A band-filling lower bound for the attractive Hubbard model on the stacked honeycomb lattice at n = 2/3

Spin-½ electrons move on an infinite three-dimensional lattice with sites A and B in each cell. Each cell's bonds, with the far end's cell offset in brackets, are of two types:
  α: A–B, B–A(1,0,0), B–A(0,1,0), with t = 1
  β (between layers): A–A(0,0,1), B–B(0,0,1), with t = 0.25
Each site has five bonds.

  H = −Σ_bonds t T_ij + Σ_sites U d_i,

with T_ij = Σ_σ (c†_iσ c_jσ + h.c.), n_i = n_i↑ + n_i↓ and d_i = n_i↑ n_i↓. Here U = −4. There are n = 2/3 electrons per site, or 4/3 per cell, and e is the ground-state energy per site. How well does Pauli's principle for the Hubbard operators bound e?

Bounds are rounded outwards (lower ones down, upper ones up). Gaps and percentages come from the printed numbers.

All sites are equivalent, so a ground state averaged over lattice symmetries and spin rotations has ⟨n_iσ⟩ = 1/3. Split c_σ into ξ_σ = c_σ(1 − n_−σ) and η_σ = c_σ n_−σ. Their mean anticommutators are 2/3 and 1/3, with no cross term. On a site Σ_σ η†η = 2d and ξ†η = 0, so for any μ and λ, H − μN is a quadratic form in (ξ, η). Each level ε of the hopping matrix gives it the block [[ε − μ, ε − λ], [ε − λ, ε − μ − 2]]. Since 0 ≤ A†A ≤ {A, A†} for any sum A of these operators, the matching block of occupations lies between 0 and diag(2/3, 1/3). Its least energy f is the sum of the negative eigenvalues of that diagonal matrix times the form's block. They solve E² − τE + D = 0, with τ the product's trace and D its determinant. With both spins,
  e ≥ (2/3)μ + 2 avg f(ε),
where avg is the mean over the levels.

At wave vector k the levels solve ε² + (cos k₃)ε − 2.875 − 2 cos k₁ − 2 cos k₂ − 2 cos(k₁ − k₂) + 0.125 cos 2k₃ = 0. Let w sum the products of t over the walks of j steps from A to each site. By j:
    1: 1 on B(−1,0,0), B(0,−1,0), B; 0.25 on A(0,0,−1), A(0,0,1). Σw² = 3.125.
    2: 3.125 on A; 1 on A(−1,0,0), A(−1,1,0), A(0,−1,0), A(0,1,0), A(1,−1,0), A(1,0,0); 0.5 on B(−1,0,−1), B(−1,0,1), B(0,−1,−1), B(0,−1,1), B(0,0,−1), B(0,0,1); 0.0625 on A(0,0,−2), A(0,0,2). Σw² = 2211/128.
The moment M_j = avg ε^j is (−1)^j w at the start, and M_2j = Σw². These and longer walks give M_2 = 3.125, M_4 = 2211/128, M_6 ≈ 122.18 and M_8 ≈ 989.52, and odd ones vanish. Numbers marked ≈ are rounded from exact fractions, which the later steps use.

A site's |t| add up to 3.5, so x = ε/3.5 lies in [−1, 1], and any polynomial p(x) ≤ f there gives a bound. It suffices that p ≤ 0, p ≤ τ and p² − τp + D ≥ 0, which exact root isolation confirms. The mean of x^j is M_j/3.5^j, shown rounded where it is long.
  μ = −1.6, λ = −0.3: τ = ε + 14/15, D = (2/15)ε − 73/450, p = −1.519x² + 1.171x − 0.227, and −16/15 + 2(−0.227 − 1.519 × 25/98) gives e ≥ −2.2957.
  μ = −2.1, λ = −0.9: τ = ε + 43/30, D = (4/45)ε − 2/15, p = −0.278x⁴ + 0.852x³ − 0.988x² + 0.517x − 0.105, and −1.4 + 2(−0.105 − 0.988 × 25/98 − 0.278 × 0.11511) gives e ≥ −2.1781.
  μ = −2, λ = −0.9: τ = ε + 4/3, D = (2/45)ε − 0.18, p = 0.595x⁶ − 0.728x⁵ − 0.67x⁴ + 1.479x³ − 0.96x² + 0.402x − 0.125, and −4/3 + 2(−0.125 − 0.96 × 25/98 − 0.67 × 0.11511 + 0.595 × 0.066467) gives e ≥ −2.1483.
For the last, with each entry rounded from its exact value:
ε | τ | D | roots | f | p
−3.5 | −2.167 | −0.336 | −2.312, 0.145 | −2.312 | −2.313
−2.625 | −1.292 | −0.297 | −1.491, 0.199 | −1.491 | −1.524
−1.75 | −0.417 | −0.258 | −0.757, 0.340 | −0.757 | −0.761
−0.875 | 0.458 | −0.219 | −0.292, 0.750 | −0.292 | −0.310
0 | 1.333 | −0.180 | −0.124, 1.457 | −0.124 | −0.125
0.875 | 2.208 | −0.141 | −0.062, 2.270 | −0.062 | −0.065
1.75 | 3.083 | −0.102 | −0.033, 3.116 | −0.033 | −0.034
2.625 | 3.958 | −0.063 | −0.016, 3.974 | −0.016 | −0.018
3.5 | 4.833 | −0.024 | −0.005, 4.838 | −0.005 | −0.007

Upper bounds come from trial states. Uncorrelated sites, filled at random so as to minimize just the on-site terms, have energy −4/3. A BCS state (on-site pair amplitudes up to 0.33) gives e ≤ −1.9364. Separate rods holding 8/15 of the bonds, in matrix-product states of bond dimension 120, give e ≤ −1.9300. A gap is the distance from a lower bound to −1.9364, relative to the energy −4/3 + 1.9364 ≈ 0.6031 gained over the uncorrelated sites.

Higher degrees use longer walks:
highest degree allowed | μ | λ | lower bound | gap | seconds
2 | −1.6 | −0.3 | −2.2957 | 60% | 0.1
4 | −2.1 | −0.9 | −2.1781 | 40% | 0.1
6 | −2 | −0.9 | −2.1483 | 35% | 0.1
8 | −1.96 | −0.78 | −2.1275 | 32% | 0.2
12 | −1.93 | −0.77 | −2.1241 | 31% | 0.3
16 | −1.94 | −0.77 | −2.1233 | 31% | 0.4
24 | −1.94 | −0.77 | −2.1230 | 31% | 0.6

Bounding the two parts of H separately gives −1.3515 for the free band (at degree 24) and −4/3 for the on-site term, or −2.6849 together, a gap of 124%. The table's last row closes 75% of that. With λ = μ, so that no multiple of ξ†η = 0 is added to H − μ Σ c†c, degree 24 gives −2.4610 in place of −2.1230.

Anderson's bound instead spreads one cell of H − μN over equivalent terms of an operator h on the sites B000 A001 B001 B002 A011 A101, numbered from 1, and takes its lowest level over all particle numbers. Sites are named by position, so B100 is site B of cell (1,0,0). The best weights, at μ = −2.33, round to
  h = −3(T_23 + T_35 + T_36)/3 − 0.5(T_13 + T_34)/2 − 0.98(d_2 + d_5 + d_6)/3 − 7.02 d_3 + 0.54(n_2 + n_5 + n_6)/3 + 4.12 n_3.
With 0, 1, 2, … electrons the lowest levels are about 0.00, −0.51, −1.529, −1.529, −1.532, −1.532, −1.533, −1.533, −1.533, −1.533, −1.533, 0.60, 1.32. The proved minimum gives e ≥ [−1.5327 − 2.33 × 4/3]/2 ≥ −2.3197. A separate certificate, not shown, has less rounded coefficients, and its own minimum over all particle numbers gives −2.3187.
Below, U varies, and new upper bounds are from mean-field states.
U | separate parts | degree 24 | cluster | upper bound
−1 | −1.6849 | −1.4921 | −1.7913 | −1.4508
−2 | −2.0182 | −1.6774 | −1.9433 | −1.5748
−4 | −2.6849 | −2.1230 | −2.3187 | −1.9364
−8 | −4.0182 | −3.1860 | −3.2614 | −3.0004
−16 | −6.6849 | −5.6175 | −5.6162 | −5.5045
The cluster beats the degree-24 bound at U = −16.

Result: −2.1230 ≤ e ≤ −1.9364, a gap of 31%. The lower bound comes from band filling at degree 24, by a separate certificate that is not shown.